The hyperfine ground state of an organic triplet with 12 nuclei

A spin 1, S₁, has H = Σ A S₁·I (model values, MHz) with 2 × ¹H (I = 1/2, A = 50), 2 × ¹⁴N (I = 1, A = 40), 2 × ¹H (I = 1/2, A = 10), 1 × ¹H (I = 1/2, A = 8), 4 × ¹³C (I = 1/2, A = 4) and 1 × ¹³C (I = 1/2, A = −15). Bound the lowest energy E₀.

Bounds are rounded outwards (lower ones down, upper ones up), term by term in the sums for δ. Errors come from the printed bounds.

E₀ is at least the sum of the minima of H's parts, and for spins a ≤ b a dot product lies between −a(b+1) and ab. Nucleus by nucleus, E₀ ≥ −2×50×(1/2)×(1 + 1) − 2×40×1×(1 + 1) − 2×10×(1/2)×(1 + 1) − 8×(1/2)×(1 + 1) − 4×4×(1/2)×(1 + 1) − 15×1×(1/2) = −311.5.

Call the groups' total spins S₂ to S₇. A star of bonds has no sign problem, so by Perron–Frobenius the ground state has each at its largest size, K = 2×1/2 = 1 for S₂, 2×1 = 2 for S₃, 2×1/2 = 1 for S₄, 1/2 for S₅, 4×1/2 = 2 for S₆ and 1/2 for S₇. Lieb–Mattis gives its total spin, S = |1 + 2 + 1 + 1/2 + 2 − 1/2 − 1| = 5. The collinear state gives E₀ ≤ −1×(50×1 + 40×2 + 10×1 + 8×1/2 + 4×2 + 15×1/2) = −159.5, and group by group E₀ ≥ −50×1×(1 + 1) − 40×1×(2 + 1) − 10×1×(1 + 1) − 8×(1/2)×(1 + 1) − 4×1×(2 + 1) − 15×1×(1/2) = −267.5.

Slice the couplings into nested layers, each with one coupling to a sum of spins S(…):
  10 S₁·S₂ ≥ −10×1×(1 + 1) = −20
  30 S₁·S(2,3) ≥ −30×1×(3 + 1) = −120
  2 S₁·S(2,3,4) ≥ −2×1×(4 + 1) = −10
  4 S₁·S(2,3,4,5) ≥ −4×1×(9/2 + 1) = −22
  4 S₁·S(2…6) ≥ −4×1×(13/2 + 1) = −30
  −15 S₁·S₇ ≥ −15×1×(1/2) = −7.5
So E₀ ≥ −209.5.

The negative couplings give at least −7.5, and the positive ones can be treated better. Split S₁ into 2 spins 1/2, and minimize each alone. For spin 1/2 and A > 0 the ground state has every group up and the central spin down, mixed with single flip-flops. Its energy is −ΣAK/2 − δ, where the secular equation reads δ = Σ A²K/(2ΣAK + 2δ − A). Here 2ΣAK = 304 and A²K = 50²×1 = 2500, 40²×2 = 3200, 10²×1 = 100, 8²×1/2 = 32, 4²×2 = 32. The right side falls with δ, so upper and lower bounds alternate, starting from half the largest A:
  δ ≤ 25 gives δ ≥ 2500/304 + 3200/314 + 100/344 + 32/346 + 32/350 ≥ 8.22 + 10.19 + 0.29 + 0.09 + 0.09 = 18.88
  δ ≥ 18.88 gives δ ≤ 2500/291.76 + 3200/301.76 + 100/331.76 + 32/333.76 + 32/337.76 ≤ 8.57 + 10.61 + 0.31 + 0.1 + 0.1 = 19.69
  δ ≤ 19.69 gives δ ≥ 2500/293.38 + 3200/303.38 + 100/333.38 + 32/335.38 + 32/339.38 ≥ 8.521 + 10.547 + 0.299 + 0.095 + 0.094 = 19.556
  δ ≥ 19.556 gives δ ≤ 2500/293.112 + 3200/303.112 + 100/333.112 + 32/335.112 + 32/339.112 ≤ 8.53 + 10.558 + 0.301 + 0.096 + 0.095 = 19.58
So E₀ ≥ −7.5 − 2×(304/4 + 19.58) = −198.66.

From above, couple spins of sizes a and b to c (a ⊗ b → c), step by step. In a coupled state Sᵢ acts as gᵢS(X) (projection theorem), with g = 1 at first. Joining X to Y adds the energy G times the product S(X)·S(Y), where G = Σ A gᵢgⱼ over the bonds between them:
  Align S(2,3) to 3: g = 1/3 for spin 1 and 2/3 for spin 2.
  Align S(5,6) to 5/2: g = 1/5 for spin 1/2 and 4/5 for spin 2.
  S₁ with S(2,3), 1 ⊗ 3 → 2: product (6 − 2 − 12)/2 = −4, G = 50×(1/3) + 40×(2/3) = 130/3, energy −520/3; g scales by (2 − 4)/6 = −1/3 and 4/3.
  S(1,2,3) with S₄, 2 ⊗ 1 → 3: product (12 − 6 − 2)/2 = 2, G = 10×(−1/3) = −10/3, energy −20/3; g scales by (6 + 2)/12 = 2/3 and 1/3.
  S(1,2,3,4) with S₇, 3 ⊗ 1/2 → 5/2: product (8.75 − 12 − 0.75)/2 = −2, G = −15×(−2/9) = 10/3, energy −20/3; g scales by (12 − 2)/8.75 = 8/7 and −1/7.
  S(1,2,3,4,7) with S(5,6), 5/2 ⊗ 5/2 → 5: product (30 − 8.75 − 8.75)/2 = 6.25, G = 8×(−16/63)×(1/5) + 4×(−16/63)×(4/5) = −128/105, energy −160/21.
So E₀ ≤ −520/3 − 2×20/3 − 160/21 = −1360/7, with S = 5.

Diagonalizing 67 states certifies −197.62 ≤ E₀ ≤ −197.61 MHz. Measured from the upper end, and relative to the 38.11 that it gains below the collinear state, the errors are 299% for nuclei, 183% for groups, 31% for layers, 2.8% for δ and 8.7% for the coupled state. At total Sᶻ = 5, ⟨Sᶻ⟩ ≈ −0.726 for S₁, 0.861 for S₂, 1.792 for S₃, 0.984 for S₄, 0.494 for S₅, 1.992 for S₆ and −0.396 for S₇, which add up to it apart from rounding.